Josephson array at offset charge 1/2 on the cross-linked ladder: moment bootstrap

On the infinite cross-linked ladder (two legs, with both diagonals in every square), each site has a phase θ and an integer charge n = −i∂/∂θ. A site has 2 leg bonds, 1 rung bond and 2 diagonal bonds. With ν = n − 1/2 and θ_ij = θ_i − θ_j,
H = ½ Σ ν_i² − 0.05 Σ_leg cos θ_ij − 0.05 Σ_rung cos θ_ij − 0.05 Σ_diagonal cos θ_ij.
Bound the ground-state energy per site, e.

Bounds and proved ranges are rounded outwards (lower ends down, upper ends up). Gaps come from the rounded bounds.

A first lower bound is an uncertainty relation. Let C + iS = 0.05 Σ_leg exp i(θ − θ_j) + 0.05 exp i(θ − θ_rung) + 0.05 Σ_diagonal exp i(θ − θ_j) around a site, so that C² + S² ≤ 1/16. For A = ν − i(0.9)S, A†A ≥ 0 reads ν² ≥ 0.9C − 0.81S². A site's energy is at least ½ν² − ½C ≥ 0.405C² − 0.05C − 0.0253125, so e ≥ −0.027. Using instead ν² ≥ 1/4 and C ≤ 1/4 gives 0.

Trial states give the upper bounds 0.0897 from a mean-field product with ⟨n⟩ = 0.50 and |⟨exp iθ⟩| = 0.56; 0.0878 from a product of clusters of 4 sites; 0.0867, 0.0858, 0.0855 and 0.0854 from matrix-product states of bond dimension 2, 4, 8 and 12.

The bootstrap works with the moments of a large periodic lattice's ground state, which stays a ground state when averaged over the space group, complex conjugation, the global phase and (θ, ν) → (−θ, −ν). Let 1 be a neighbour of site 0 across a leg bond, 2 be a neighbour across a rung bond and 3 be a neighbour across a diagonal bond, with a prime for another such neighbour, and average over the choices. Products are Weyl-ordered. Then
e = ½⟨ν²⟩ − 0.05⟨cos(θ₀ − θ₁)⟩ − 0.025⟨cos(θ₀ − θ₂)⟩ − 0.05⟨cos(θ₀ − θ₃)⟩.
Minimizing this under constraints that the ground state obeys gives a lower bound. For any operators O, the matrix ⟨O†O′⟩ is positive (positivity), and ⟨[H, O]⟩ = 0 (stationarity). As no O can lower the energy, the matrix G(O, O′) = ½⟨O†[H, O′] + O′†[H, O]⟩ is positive too (stability). For example,
⟨[H, ν₀ exp i(θ₀ − θ₁)]⟩ = −0.025 − 0.025⟨cos(θ₁ − θ₁′)⟩ − 0.025⟨cos(θ₁ − θ₂)⟩ − 0.05⟨cos(θ₁ − θ₃)⟩ − ⟨ν₀ν₁ cos(θ₀ − θ₁)⟩ + ⟨ν₀² cos(θ₀ − θ₁)⟩ + 0.025⟨cos(2θ₀ − 2θ₁)⟩ + 0.025⟨cos(2θ₀ − θ₁ − θ₁′)⟩ + 0.025⟨cos(2θ₀ − θ₁ − θ₂)⟩ + 0.05⟨cos(2θ₀ − θ₁ − θ₃)⟩ = 0
⟨[H, ν₀ exp i(θ₀ − θ₂)]⟩ = −0.025 − 0.05⟨cos(θ₁ − θ₂)⟩ − 0.05⟨cos(θ₂ − θ₃)⟩ − ⟨ν₀ν₂ cos(θ₀ − θ₂)⟩ + ⟨ν₀² cos(θ₀ − θ₂)⟩ + 0.025⟨cos(2θ₀ − 2θ₂)⟩ + 0.05⟨cos(2θ₀ − θ₁ − θ₂)⟩ + 0.05⟨cos(2θ₀ − θ₂ − θ₃)⟩ = 0
G(ν, ν) = 0.05⟨cos(θ₀ − θ₁)⟩ + 0.025⟨cos(θ₀ − θ₂)⟩ + 0.05⟨cos(θ₀ − θ₃)⟩
G(exp(iθ), exp(iθ)) = 1/2
G(ν exp(iθ), ν exp(iθ)) = 1/8 + (3/2)⟨ν²⟩ + 0.05⟨cos(θ₀ − θ₁)⟩ + 0.025⟨cos(θ₀ − θ₂)⟩ + 0.05⟨cos(θ₀ − θ₃)⟩
G(exp(iθ), ν exp(iθ)) = 1/4 + ⟨ν²⟩

The first rung is positivity for the operators 1, ν₀, and ν_j and exp ±iθ_0j for the 5 neighbours j of site 0. Later rungs add stationarity and stability, which grow with the moments in use, and these groups of operators (not counting any that the first rung has):
phases (30 operators): exp iθ within seven steps
far (32 operators): ν and exp iθ_ij on bonds with an end within one step
two-step (28 operators): exp iθ_ik for two-step paths ijk that contain site 0
doubles (70 operators): exp 2iθ_ij on bonds at site 0, and exp ±i(θ_ji + θ_jk) for paths ijk that contain site 0
kicks (32 operators): exp iθ_i times 1, ν_i, ν_j or exp iθ_ij on the same bonds
currents (20 operators): ν_i exp ±iθ_ij there
integers: ⟨O†N(N − 1)O′⟩ is positive for phase factors O, as N = n₀ or n₀ + n_j is a whole number
Each dual certificate is checked in interval arithmetic. Its residual is controlled by a priori bounds from ⟨ν²⟩ ≤ 0.51, which holds because e is at most the energy of n = 0.

Each row keeps the earlier constraints. Where there was a choice, the first column shows the gap that each candidate would leave, and the best was taken. Gaps to 0.0854 are relative to the best trial state's gain over the state n = 0, which is 1/8 − 0.0854 = 0.0396.
gap if added | added | moments | largest matrix | e ≥ | gap | seconds (other candidates excluded)
– | first rung | 20 | 17 | −0.0122 | 246% | 0.02
phases 246%, far 245%, two-step 239%, doubles 231%, kicks 227%, currents 227%, integers 85%, stationarity 246%, stability 246% | integers | 151 | 17 | 0.0517 | 85% | 0.05
phases 85%, far 82%, two-step 79%, doubles 63%, kicks 28%, currents 34%, stationarity 85%, stability 85% | kicks | 176 | 32 | 0.0742 | 28% | 0.09
phases 21%, far 28%, two-step 28%, doubles 28%, currents 22%, stationarity 26%, stability 28% | phases | 260 | 56 | 0.0772 | 21% | 0.2
far 21%, two-step 21%, doubles 21%, currents 14%, stationarity 19%, stability 21% | currents | 266 | 56 | 0.0797 | 14% | 0.2
far 14%, two-step 14%, doubles 14%, stationarity 14%, stability 14% | two-step | 653 | 65 | 0.0799 | 14% | 0.6
far 14%, doubles 14%, stationarity 14%, stability 14% | doubles | 1047 | 135 | 0.0800 | 14% | 2
far 13%, stationarity 13%, stability 13% | stationarity | 1047 | 135 | 0.0802 | 13% | 2
far 13%, stability 13% | stability | 1714 | 135 | 0.0803 | 13% | 10
– | far | 1934 | 155 | 0.0804 | 13% | 13
The last rung has 159 stationarity equations. Its gap is 225% without integers, 15% without kicks, 14% without currents, 14% without phases and still 13% without any one of stationarity, stability, doubles, two-step or far.

Some optimal moments of the first and last rungs follow. They are uncertified, and quantities at an optimum use their unrounded values. Extremizing a moment on the last rung, with the energy held below the best trial state's, proves a range for it. A dash marks a first-rung moment that isn't in e, or a range that wasn't calculated.
moment | first rung | last rung | proved range
⟨ν²⟩ | 0.027 | 0.258 | 0.252 to 0.275
⟨cos(θ₀ − θ₁)⟩ | 0.21 | 0.39 | 0.27 to 0.44
⟨cos(θ₀ − θ₂)⟩ | 0.18 | 0.39 | 0.25 to 0.48
⟨cos(θ₀ − θ₃)⟩ | 0.212 | 0.387 | –
⟨ν₀ν₁⟩ | – | −0.040 | –
⟨cos(2θ₀ − 2θ₁)⟩ | – | −0.0002 | –
At the last optimum, G(exp(iθ), ν exp(iθ))² ≤ G(exp(iθ), exp(iθ)) G(ν exp(iθ), ν exp(iθ)) reads 0.508² ≤ 0.500 × 0.560. In all, 0.0804 ≤ e ≤ 0.0854.

With integers, kicks, phases, currents and two-step added, at other Josephson couplings:
factor | e ≥ | trial state's e | ⟨ν²⟩
1/4 | 0.1145 | 0.1161 | 0.2499 to 0.2560
1/2 | 0.1035 | 0.1065 | 0.249 to 0.266
2 | 0.025 | 0.037 | 0.25 to 0.36
4 | −0.104 | −0.082 | 0.27 to 0.49